Eleven strictly correlated electrons in an exponential cloud

In continuous three-dimensional space, eleven electrons have a density ρ ∝ exp(−2r). Pairs at distance d repel with w = 1/d. V is the least mean repulsion of any plan, a joint distribution of the 11 positions with density ρ.

Bounds on V and on integrals are rounded outwards (lower ones down, upper ones up), and percentages come from the printed numbers unless stated otherwise. The tangent's constant term is rounded down.

For a closed-form bound, project each position stereographically to a unit vector X in four dimensions, with r = 1.2 on the equator. Then 1/d = cc′/|X − X′| for c² = 2.4/(1.44 + r²). By its tangent in |X − X′|² near 1.5², 1/|X − X′| is at least 0.7037 + 0.2963 X·X′. The pair sums are squares of Σc and ΣcX less self-terms, and a mean square is at least the squared mean. With ∫ρc ≥ 9.409, ∫ρc² ≤ 8.665 and |∫ρcX| ≥ 0.71, this gives V ≥ ½[0.7037(9.409² − 8.665) + 0.2963(0.71² − 8.665)] ≥ 26.8.

Upper bounds. The mean number N(r) within r is 1, 2, … at r = 0.528, 0.731, 0.906, 1.07, 1.25, 1.43, 1.64, 1.89, 2.21, 2.73. Cut ρ into 2200 thin shells of equal weight, deal them into 200 equally likely configurations, optimize each one's angles and rotate it at random. Placing electrons at N(r) = t, 1 + t, 2 + t, … for 0 < t < 1 gives V ≤ 28.213, the zigzag t, 2 − t, 2 + t, 4 − t, 4 + t, … gives 28.128, and annealing the deal gives 28.114 (6 s).

Lower bounds. Suppose w ≥ g = u(r) + u(r′) + Σ_{l≤L} K_l(r, r′) P_l(cos θ) at all radii and mutual angles θ, where each kernel K_l is positive semidefinite. Summed over all pairs and self-pairs, its term is a sum of squared multipole moments, which average at least those of ρ (zero for l > 0). So V ≥ 10∫ρu + ½∬ρρK₀ − ½Σ∫ρK_l(r, r). A semidefinite program finds g in 20 radial splines, and interval arithmetic checks it everywhere, lowering it slightly where needed. Gaps to the best plan are relative to its repulsion:
L | unknowns | V ≥ | gap | time | g at r = r′ = 1.3
0 | 210 | 21.494 | 24% | 3 s | 0.385
1 | 420 | 27.089 | 3.6% | 5 s | 0.540 + 0.219 cos θ
2 | 630 | 27.890 | 0.80% | 7 s | 0.587 + 0.290 cos θ + 0.088 P₂
3 | 840 | 28.065 | 0.17% | 14 s | 0.614 + 0.339 cos θ + 0.142 P₂ + 0.038 P₃
4 | 1050 | no gain | 0.17% | 15 s | 0.613 + 0.339 cos θ + 0.142 P₂ + 0.038 P₃
Terms of g under 0.0005 in size are left out.

So 28.065 ≤ V ≤ 28.114. What follows is uncertified. In the best plan, multipole fluctuations account for 15% of the unrounded gap (l = 1), 10% (l = 2) and 8% (l = 3). The rest is any other l, w − g on the plan's pairs, and discretization.

The bound's derivative approximates the Kantorovich potential v = δV/δρ; a trap −v would balance the repulsion. The last three columns are averages over the best plan, for an electron at r and for the count within r:
r | N(r) | ρ | v − v(3.8) | r² × outward force | distance to nearest neighbour | count's variance
0.27 | 0.19 | 2.0 | 5.63 | 0.10 | 0.95 | 0.16
0.42 | 0.59 | 1.5 | 5.37 | 0.35 | 0.94 | 0.24
0.67 | 1.67 | 0.92 | 4.78 | 1.14 | 0.98 | 0.34
0.87 | 2.79 | 0.61 | 4.26 | 2.01 | 1.0 | 0.62
1.1 | 4.15 | 0.39 | 3.67 | 3.07 | 1.2 | 0.13
1.2 | 4.73 | 0.32 | 3.42 | 3.53 | 1.2 | 0.25
1.4 | 5.84 | 0.21 | 2.96 | 4.39 | 1.3 | 0.67
1.7 | 7.26 | 0.12 | 2.34 | 5.49 | 1.5 | 0.51
2 | 8.38 | 0.064 | 1.82 | 6.36 | 1.7 | 0.43
2.3 | 9.21 | 0.035 | 1.38 | 7.05 | 1.9 | 0.53
3.1 | 10.41 | 0.0071 | 0.512 | 8.24 | 2.6 | 0.24
3.8 | 10.79 | 0.0018 | 0 | 8.79 | 3.2 | 0.16

How closely the rounded series for g follow w at r = r′ = 1.3:
θ | w | L = 1 | L = 2 | L = 4
15° | 2.947 | 0.752 | 0.946 | 1.099
30° | 1.486 | 0.730 | 0.893 | 1.008
45° | 1.005 | 0.695 | 0.814 | 0.881
60° | 0.769 | 0.650 | 0.721 | 0.748
75° | 0.632 | 0.597 | 0.627 | 0.631
90° | 0.544 | 0.540 | 0.543 | 0.542
105° | 0.485 | 0.483 | 0.477 | 0.482
120° | 0.444 | 0.431 | 0.431 | 0.442
150° | 0.398 | 0.350 | 0.391 | 0.396
180° | 0.385 | 0.321 | 0.385 | 0.378

Each program's dual is a relaxed pair distribution. In any plan 11 + 2⟨Σ_{i<j} P_l(cos θ)⟩ is a mean square, but these distributions need to keep it nonnegative only for l ≤ L:
l | L = 1 | L = 2 | L = 4 | plan
1 | 0.2 | 0.1 | 0.1 | 0.2
2 | −39 | 1.8 | 1.1 | 1.0
3 | 24 | −28 | 3 | 2.4
4 | 44 | 49 | 11 | 10
5 | −4 | −1.9 | 24 | 18
6 | −9 | 29 | 8 | 12

Some of the plan's configurations, as radii and angles from the outermost, with their repulsion before rounding:
3.1 at 0°, 2.7 at 119°, 2.4 at 97°, 1.5 at 69°, 1.4 at 141°, 1.2 at 70°, 1.2 at 121°, 0.99 at 60°, 0.88 at 48°, 0.81 at 137°, 0.21 at 89°: repulsion 28.1
3.4 at 0°, 2.4 at 118°, 2.1 at 90°, 1.7 at 75°, 1.4 at 76°, 1.4 at 150°, 1.2 at 120°, 0.96 at 53°, 0.86 at 41°, 0.67 at 129°, 0.32 at 90°: repulsion 28.1
4.2 at 0°, 2.2 at 122°, 1.9 at 86°, 1.8 at 78°, 1.6 at 83°, 1.3 at 156°, 1.1 at 115°, 1.0 at 51°, 0.90 at 34°, 0.56 at 122°, 0.39 at 85°: repulsion 27.9
3.8 at 0°, 2.1 at 112°, 1.9 at 83°, 1.8 at 80°, 1.6 at 83°, 1.4 at 161°, 1.2 at 119°, 0.93 at 46°, 0.87 at 37°, 0.53 at 121°, 0.45 at 96°: repulsion 28.1
2.5 at 0°, 2.3 at 84°, 2.0 at 101°, 1.9 at 87°, 1.8 at 169°, 1.4 at 70°, 1.3 at 118°, 0.76 at 51°, 0.69 at 44°, 0.68 at 113°, 0.50 at 133°: repulsion 28.4